Quantum Max Cut on a triakis octahedron

On 14 qubits, hᵢⱼ = (1 − SWAPᵢⱼ)/2 projects on a singlet. Bound the top eigenvalue λ of Σ hᵢⱼ over the 36 edges 1–2, 1–4, 1–12, 2–3, 2–4, 2–6, 2–7, 2–8, 2–12, 2–14, 3–4, 3–6, 4–5, 4–6, 4–10, 4–12, 4–13, 5–6, 5–10, 6–7, 6–8, 6–9, 6–10, 7–8, 8–9, 8–10, 8–11, 8–12, 8–14, 9–10, 10–11, 10–12, 10–13, 11–12, 12–13, 12–14.

Bounds are rounded outwards (lower ones down, upper ones up). Percentages come from the printed bounds, and the share of λ that the matching achieves is rounded down.

Any state's score bounds λ from below. A maximum cut, {1,3,5,6,7,9,11,12,13,14} | {2,4,8,10}, misses 1–12, 2–4, 2–8, 3–6, 4–10, 5–6, 6–7, 6–9, 8–10, 11–12, 12–13, 12–14, and scores 24/2 as a product state. Singlets on the matching 2–14, 4–13, 5–10, 6–9, 7–8, 11–12 leave 1/4 on the other edges, and score 6 + 30/4 = 13.5.

From above, a star of d edges has Σh ≤ (d+1)/2, so the positive parts of 2⟨h⟩ − 1 form a fractional matching. Its dual, yᵢ + yⱼ ≥ 1 with y = 1 on {2,4,6,8,10,12} (0 elsewhere), gives λ ≤ (36 + 6)/2 = 21.

Squares of Hermitian operators are nonnegative, and expand by h² = h and {hᵢⱼ, hᵢₖ} = (hᵢⱼ + hᵢₖ − hⱼₖ)/2. Images are under the 48 symmetries generated by (3 14)(4 12)(5 11)(6 8), (2 4)(5 7)(8 10)(13 14) and (1 3 7 14)(4 6 8 12)(5 9 11 13).
  (5 − 3(h₁,₂ + h₁,₄ + h₁,₁₂))² = 25 − 12(h₁,₂ + h₁,₄ + h₁,₁₂) − 4.5(h₂,₄ + h₂,₁₂ + h₄,₁₂), weight 7, 8 images
  (4 − (h₁,₂ + h₂,₃ + h₂,₄ + h₂,₆ + h₂,₇ + h₂,₈ + h₂,₁₂ + h₂,₁₄))² ≤ 16 − 3.5(h₁,₂ + h₂,₃ + h₂,₄ + h₂,₆ + h₂,₇ + h₂,₈ + h₂,₁₂ + h₂,₁₄) − 0.5(h₁,₄ + h₁,₁₂ + h₃,₄ + h₃,₆ + h₄,₆ + h₄,₁₂ + h₆,₇ + h₆,₈ + h₇,₈ + h₈,₁₂ + h₈,₁₄ + h₁₂,₁₄) (non-edges dropped), weight 6, 6 images
The weighted sum is ≥ 0, with constant 8×7×25 + 6×6×16 = 1976. Dropping non-edges, each coefficient of −h should reach 111:
  24 edges like 1–2: 7×12 + 6×3.5 + 2×6×0.5 = 111
  12 edges like 2–4: 2×7×4.5 + 2×6×3.5 + 2×6×0.5 = 111
So λ ≤ 1976/111 < 17.8019.

Diagonalization certifies 15.6864 ≤ λ ≤ 15.6865. Measured from the lower end, the stars are 34% off and these squares 13%. At level k of a hierarchy, a semidefinite program finds the best sum of squares of degree-k polynomials in Paulis or swaps:
  Pauli level 1 (7 moments): λ ≤ 19.5001, 24% off
  swap level 1 (102 moments): λ ≤ 16.0107, 2.1% off
  Pauli level 2 (102 moments, 0.1 s): λ ≤ 15.9805, 1.9% off

Uncertified ⟨h⟩ at swap level 1 (in brackets, the top eigenstate), for one edge of each symmetry class: 0.56 (0.56) on 1–2, 0.21 (0.18) on 2–4.

Total spin 7 scores 0. For each lower total spin S, the top eigenvalue, and its bound from swap level 1 with ⟨hS²⟩ = S(S+1)⟨h⟩ imposed:
  S = 6, irrep [13,1], dimension 14 − 1 = 13: 5; bound 5.120
  S = 5, irrep [12,2], dimension 91 − 14 = 77: 9.209; bound 9.269
  S = 4, irrep [11,3], dimension 364 − 91 = 273: 12.293; bound 12.454
  S = 3, irrep [10,4], dimension 1001 − 364 = 637: 14.317; bound 14.583
  S = 2, irrep [9,5], dimension 2002 − 1001 = 1001: 15.067; bound 15.719
  S = 1, irrep [8,6], dimension 3003 − 2002 = 1001: 15.686; bound 15.986
  S = 0, irrep [7,7], dimension 3432 − 3003 = 429: 15.265; bound 15.777
Only S = 0, 1 and 2 have bounds reaching λ.

By the printed squares alone, the matching achieves 13.5/17.8019 ≥ 75.8% of λ.